Bounds on ground-state correlations in the spinless t–V model on a chain with four-rings, hexagons and four sites per cell at n = 1/2

Spinless fermions move on an infinite one-dimensional lattice with sites A, B, C and D in each cell. Each cell's bonds, with the far end's cell offset in brackets, are of four types:
  α: A–C
  β: A–D, A–D(1)
  γ: B–C
  δ: B–C(1), C–B(1)
Coordination numbers are 3 for A and B, 4 for C, and 2 for D.

  H = Σ_bonds [−t T_ij + V q_i q_j],

with T_ij = c†_i c_j + h.c. and q_i = n_i − ½. Here t = 1 and V = 4. There are n = 1/2 fermions per site, or 2 per cell, and e is the ground-state energy per site. What can be proved about ⟨q(B0) q(C1)⟩ and ⟨T(A0,D0)⟩ and about other local means, in any ground state averaged over the translations and point symmetries of H? Sites are named by position, so B1 is site B of cell 1.

Bounds and proved ranges are rounded outwards (lower ends down, upper ends up), and a tiny safety margin can shift even round values. Percentages and ratios come from the printed numbers.

Averaging also over the particle–hole symmetry changes none of the means bounded here. The state's expectation values (moments) have the given density, and obey four more kinds of constraint. Minimizing and maximizing a mean over all symmetric moments that do so is a semidefinite program, whose dual certifies the range.

Positivity: ⟨O†O⟩ ≥ 0 for every O on one bond, and for all linear combinations of the following. Operators are taken from windows: those of radius 0 to 4, counted in bonds, around the site A0 hold 1, 4, 9, 15 and 21 sites. The largest supplies c_i. That of radius 3 supplies n_i; c†_i c_j; c_i c_j; q_i c_j. Here a pair i, j is a bond. Adjoints are included. Positivity is also imposed for all O on the sites A0 B0 C0 A1 C1 D1. These involve 477 moments and give e ≥ −1.7063.

Energy: a ground state lies below every trial state. Uncorrelated sites, filled at random, have energy 0. A Hartree–Fock state with about equal densities on equivalent sites gives e ≤ −1.6740. A matrix-product state of bond dimension 16 gives e ≤ −1.6754. So the moments' energy is held below −1.6754.

Stationarity: ⟨[H, O]⟩ = 0 for every number-conserving O. A search among O of low degree gave seven independent equations with no new moments, raising the bound to −1.7057.

Stability: the state is a ground state of H − μN for some chemical potential μ, so ⟨O†[H − μN, O]⟩ ≥ 0. This is imposed for linear combinations of one-site operators from the window of radius 3. Particle–hole symmetry allows μ = 0, so they may add or remove particles. For Hermitian O it is the sum rule ⟨[O, [H, O]]⟩ ≥ 0:
  O = q(B0) gives ⟨T(B0,C0)⟩ + 2⟨T(B0,C1)⟩ ≥ 0.

The table has the proved ranges as constraints are added, and then as some are weakened again.
constraints | ⟨q(B0) q(C1)⟩ | ⟨T(A0,D0)⟩ | seconds
single bonds and energy | −0.250 to 0.192 | −1.000 to 1.000 | <0.1
positivity and energy | −0.244 to −0.188 | 0.169 to 0.498 | 0.8
+ stationarity | −0.243 to −0.188 | 0.209 to 0.474 | 0.8
+ stability | −0.243 to −0.188 | 0.209 to 0.474 | 0.8
no energy ceiling | −0.250 to 0.076 | −0.001 to 0.637 | 0.7
no energy ceiling and no stability | −0.250 to 0.250 | −0.640 to 0.637 | 0.5
For ⟨q(B0) q(C1)⟩, stationarity narrows the range by 1.8%. With no ceiling it is 5.9 times as wide, and there stability cuts 35% of the range. For ⟨T(A0,D0)⟩, stationarity narrows the range by 19%. With no ceiling it is 2.4 times as wide, and there stability cuts 50% of the range.

With all constraints, the proved ranges are these, beside uncertified values.
mean | bonds apart | proved range | best trial state | mean field
⟨T(A0,D0)⟩ | 1 | 0.209 to 0.474 | 0.303 | 0.298
⟨T(B0,C1)⟩ | 1 | 0.078 to 0.382 | 0.188 | 0.185
⟨T(B0,C0)⟩ | 1 | −0.004 to 0.437 | 0.182 | 0.181
⟨T(A0,C0)⟩ | 1 | 0.008 to 0.349 | 0.182 | 0.180
⟨q(B0) q(C1)⟩ | 1 | −0.243 to −0.188 | −0.228 | −0.228
⟨q(B0) q(C0)⟩ | 1 | −0.244 to −0.175 | −0.227 | −0.228
⟨q(A0) q(C0)⟩ | 1 | −0.233 to −0.149 | −0.213 | −0.214
⟨q(A0) q(D0)⟩ | 1 | −0.234 to −0.188 | −0.222 | −0.222
⟨q(A0) q(B0)⟩ | 2 | 0.128 to 0.229 | 0.208 | 0.209
⟨q(C0) q(D0)⟩ | 2 | 0.129 to 0.227 | 0.208 | 0.210
⟨q(A0) q(B1)⟩ | 2 | 0.130 to 0.228 | 0.208 | 0.209
⟨q(D0) q(D1)⟩ | 2 | 0.107 to 0.228 | 0.203 | 0.204
⟨q(B0) q(B1)⟩ | 2 | 0.154 to 0.243 | 0.223 | 0.223
⟨q(C0) q(C2)⟩ | 2 | 0.124 to 0.239 | 0.214 | 0.215
⟨q(B0) q(B2)⟩ | 2 | 0.141 to 0.244 | 0.223 | 0.224
⟨q(A0) q(A1)⟩ | 2 | 0.128 to 0.221 | 0.195 | 0.196

The ranges exclude none of the mean-field values. The energy itself is known to 1.8% of the 1.6754 gained over the uncorrelated sites: −1.7057 ≤ e ≤ −1.6754.